Euler–Rayleigh sums for a confined well in four dimensions

(a) A particle in four dimensions is kept in r < 1, with ∂ψ/∂n = −4ψ at r = 1. It has H = p² − λv, with ħ = 1 and v = 1 − r. Enclose the coupling λ₁ above which it has a negative level with angular momentum ℓ = 1. Also bound the next such coupling λ₂ with the same symmetry.
(b) As in (a), with v = 1 − r².
(c) As in (a), with v = 1 − r⁴.

Bounds are rounded outwards (lower ones down, upper ones up). Gaps and percentages come from the rounded numbers as printed.

(a) Writing ψ = rYf(r), with Y a spherical harmonic, makes f a radial function in 6 dimensions, with ∇²f = f″ + 5f′/r and weight r⁵. The wall sets f′(1) = −5f(1). The regular solution of −∇²f = λvf is Σ(−λ)ᵏfₖ, with f₀ = 1, and each rⁿ in vfₖ puts rⁿ⁺²/((n + 2)(n + 6)) into fₖ₊₁. With cₖ = fₖ(1) + fₖ′(1)/5, Σ(−λ)ᵏcₖ is entire of order ½ and equals Π(1 − λ/λⱼ). Newton's identities give sₖ = Σλⱼ⁻ᵏ, and sₖ^(−1/k) < λ₁ < sₖ₋₁/sₖ.

Order 1:
  f₁ = r²/12 − r³/21
  c₁ = 7/60 − 8/105 = 17/420
  s₁ = c₁ = 17/420
so λ₁ ≥ 24.7.

Order 2:
  f₂ = r⁴/384 − 11r⁵/3780 + r⁶/1260
  c₂ = 3/640 − 11/1890 + 11/6300 = 53/86400
  s₂ = c₁s₁ − 2c₂ = 289/176400 − 53/43200 = 871/2116800
so λ₁ ≥ 49.2 and λ₁ ≤ 98.4.

Order 3:
  f₃ = r⁶/23040 − 667r⁷/9313920 + r⁸/25920 − r⁹/147420
  c₃ = 11/115200 − 667/3880800 + 13/129600 − 1/52650 = 35813/7264857600
  s₃ = c₁s₂ − c₂s₁ + 3c₃ = 14807/889056000 − 901/36288000 + 35813/2421619200 = 28031/4237833600
so λ₁ ≥ 53.2 and λ₁ ≤ 62.3.

So 53.2 ≤ λ₁ ≤ 62.3, a gap of 17% of λ₁ itself. Numerically (uncertified) λ₁ ≈ 54.46. On the same scale the lower bounds 24.7, 49.2 and 53.2 miss it by 55%, 9.7% and 2.3%, and the upper bounds 98.4 and 62.3 by 81% and 14%.

Removing the first term from s₂, which works best, gives λ₂ ≥ (871/2116800 − 1/62.3²)^(−1/2) ≥ 80.6, against about 141.3 (uncertified).

(b) Order 1:
  f₁ = r²/12 − r⁴/32
  c₁ = 7/60 − 9/160 = 29/480
  s₁ = c₁ = 29/480
so λ₁ ≥ 16.5.

Order 2:
  f₂ = r⁴/384 − 11r⁶/5760 + r⁸/3072
  c₂ = 3/640 − 121/28800 + 13/15360 = 307/230400
  s₂ = c₁s₁ − 2c₂ = 841/230400 − 307/115200 = 227/230400
so λ₁ ≥ 31.8 and λ₁ ≤ 61.4.

Order 3:
  f₃ = r⁶/23040 − 13r⁸/276480 + 103r¹⁰/6451200 − r¹²/589824
  c₃ = 11/115200 − 169/1382400 + 103/2150400 − 17/2949120 = 4759/309657600
  s₃ = c₁s₂ − c₂s₁ + 3c₃ = 6583/110592000 − 8903/110592000 + 4759/103219200 = 7781/309657600
so λ₁ ≥ 34.14 and λ₁ ≤ 39.21.

So 34.14 ≤ λ₁ ≤ 39.21, a gap of 15% of λ₁ itself. Numerically (uncertified) λ₁ ≈ 34.767. On the same scale the lower bounds 16.50, 31.80 and 34.14 miss it by 53%, 8.5% and 1.8%, and the upper bounds 61.40 and 39.21 by 77% and 13%.

Removing the first term from s₂, which works best, gives λ₂ ≥ (227/230400 − 1/39.21²)^(−1/2) ≥ 54.6, against about 95.9 (uncertified).

(c) Order 1:
  f₁ = r²/12 − r⁶/60
  c₁ = 7/60 − 11/300 = 2/25
  s₁ = c₁ = 2/25
so λ₁ ≥ 12.5.

Order 2:
  f₂ = r⁴/384 − r⁸/960 + r¹²/11520
  c₂ = 3/640 − 13/4800 + 17/57600 = 131/57600
  s₂ = c₁s₁ − 2c₂ = 4/625 − 131/28800 = 1333/720000
so λ₁ ≥ 23.2 and λ₁ ≤ 43.3.

Order 3:
  f₃ = r⁶/23040 − r¹⁰/38400 + 13r¹⁴/2903040 − r¹⁸/4561920
  c₃ = 11/115200 − 1/12800 + 247/14515200 − 23/22809600 = 37/1108800
  s₃ = c₁s₂ − c₂s₁ + 3c₃ = 1333/9000000 − 131/720000 + 37/369600 = 30619/462000000
so λ₁ ≥ 24.71 and λ₁ ≤ 27.94.

So 24.71 ≤ λ₁ ≤ 27.94, a gap of 13% of λ₁ itself. Numerically (uncertified) λ₁ ≈ 25.079. On the same scale the lower bounds 12.50, 23.20 and 24.71 miss it by 50%, 7.5% and 1.5%, and the upper bounds 43.30 and 27.94 by 73% and 11%.

Removing the first term from s₂, which works best, gives λ₂ ≥ (1333/720000 − 1/27.94²)^(−1/2) ≥ 41.8, against about 74.0 (uncertified).